Sums of squares for a spin-½ chain with XZ and YY terms

Each site n ∈ ℤ has a spin ½, with Pauli matrices Xₙ, Yₙ, Zₙ, and

H = Σₙ [XₙZₙ₊₁ − 0.5 YₙYₙ₊₁].

Bound the ground-state energy per site, e, by writing H as a constant plus squares.

Bounds are rounded outwards (lower ones down, upper ones up), but values after ≈ are rounded to the nearest. Gaps come from the printed numbers, unless stated otherwise.

Term by term, e ≥ −1.5. Anticommuting terms do better: (X₁Z₂ − 0.5Y₂Y₃)² = 1.25, so e ≥ −√1.25 ≥ −1.119.

A square A†A has a nonnegative mean, and a Pauli string's lies in [−1, 1]. Write ≃ for equality once summed over translates.
A = 8 + 5X₁Z₂ + Z₁X₂ + 2X₂Z₃ − 4Y₂Y₃ has A†A = 110 + 80X₁Z₂ + 10Y₁Y₂ + 16Z₁X₂ + 32X₂Z₃ − 64Y₂Y₃ − 16Z₂X₃ + 4Z₁Z₃ ≃ 110 + 112X₁Z₂ − 54Y₁Y₂ + 4Z₁Z₃.
The summand of H is then ≃ (1/112) A†A − 55/56 − (1/56) Y₁Y₂ − (1/28) Z₁Z₃, so e ≥ −55/56 − 1/56 − 1/28 = −29/28 ≈ −1.0357.

A better choice:
B = 5 + 3X₁Z₂ + 2X₂Z₃ − 2Y₂Y₃ has B†B = 42 + 30X₁Z₂ + 20X₂Z₃ − 20Y₂Y₃ − 8Z₂X₃ ≃ 42 + 50X₁Z₂ − 20Y₁Y₂ − 8Z₁X₂.
C = 5 + 2X₁Z₂ + 2Z₁X₂ − 3Y₂Y₃ has C†C = 42 + 20X₁Z₂ + 8Y₁Y₂ + 20Z₁X₂ − 30Y₂Y₃ ≃ 42 + 20X₁Z₂ − 22Y₁Y₂ + 20Z₁X₂.
The summand of H is then ≃ (1/58) B†B + (1/145) C†C − 147/145 − (1/290) Y₁Y₂, so e ≥ −147/145 − 1/290 = −59/58 ≈ −1.0172.

Matrix-product states of bond dimension χ give e ≤ −0.857 (χ = 2), −0.884 (χ = 4), −0.887 (χ = 8) and −0.888 (χ = 16 to 32). From its unrounded means, the best has ⟨B†B⟩ = 5.2 and ⟨C†C⟩ = 5.5. With their weights these contribute 0.090 + 0.038 = 0.128 to its excess of about 0.129 over −59/58, and the leftover strings the rest. The best product state found has −0.500, which puts the correlation energy at about 0.388. Gaps to −0.888 below are fractions of that.

A semidefinite program finds the best squares built from all strings, of limited length, in a window of sites, with leftover terms of H bounded by their size:

most factors | most sites spanned | window | strings | e ≥ | gap | time
1 | 1 | 4 | 13 | −1.5 | 158% | 0.01 s
1 | 1 | 12 | 37 | −1.5 | 158% | 0.02 s
2 | 2 | 4 | 40 | −1.00001 | 29% | 0.02 s
2 | 2 | 10 | 112 | −0.918 | 7.7% | 0.06 s
2 | 3 | 6 | 100 | −0.938 | 13% | 0.04 s
3 | 3 | 4 | 112 | −1.00001 | 29% | 0.03 s
3 | 3 | 6 | 208 | −0.935 | 12% | 0.1 s
2 | 3 | 10 | 184 | −0.914 | 6.7% | 0.2 s
3 | 3 | 8 | 304 | −0.914 | 6.7% | 0.6 s
3 | 3 | 12 | 496 | −0.903 | 3.9% | 6 s
3 | 4 | 6 | 397 | −0.935 | 12% | 0.7 s
4 | 4 | 6 | 640 | −0.935 | 12% | 3 s

So −0.903 ≤ e ≤ −0.888. The lower bound comes from the row (3, 3, 12), by a separate certificate that is not printed. The row (2, 3, 10) falls from −0.914 to −0.934 when the squares may not use Xₙ anywhere, −0.934 without Zₙ, −0.917 without XₙYₙ₊₁, −0.917 without YₙZₙ₊₁, −0.915 without ZₙYₙ₊₁ and −0.915 without YₙXₙ₊₁. Dropping Yₙ or XₙXₙ₊₁ alone widens its unrounded gap by under 1%. Other strings, which it uses no more than these, were not tested.

uncertified mean | best row's optimum | trial state
XₙZₙ₊₁ | −0.604 | −0.592
YₙYₙ₊₁ | 0.596 | 0.592
ZₙXₙ₊₁ | −0.595 | −0.582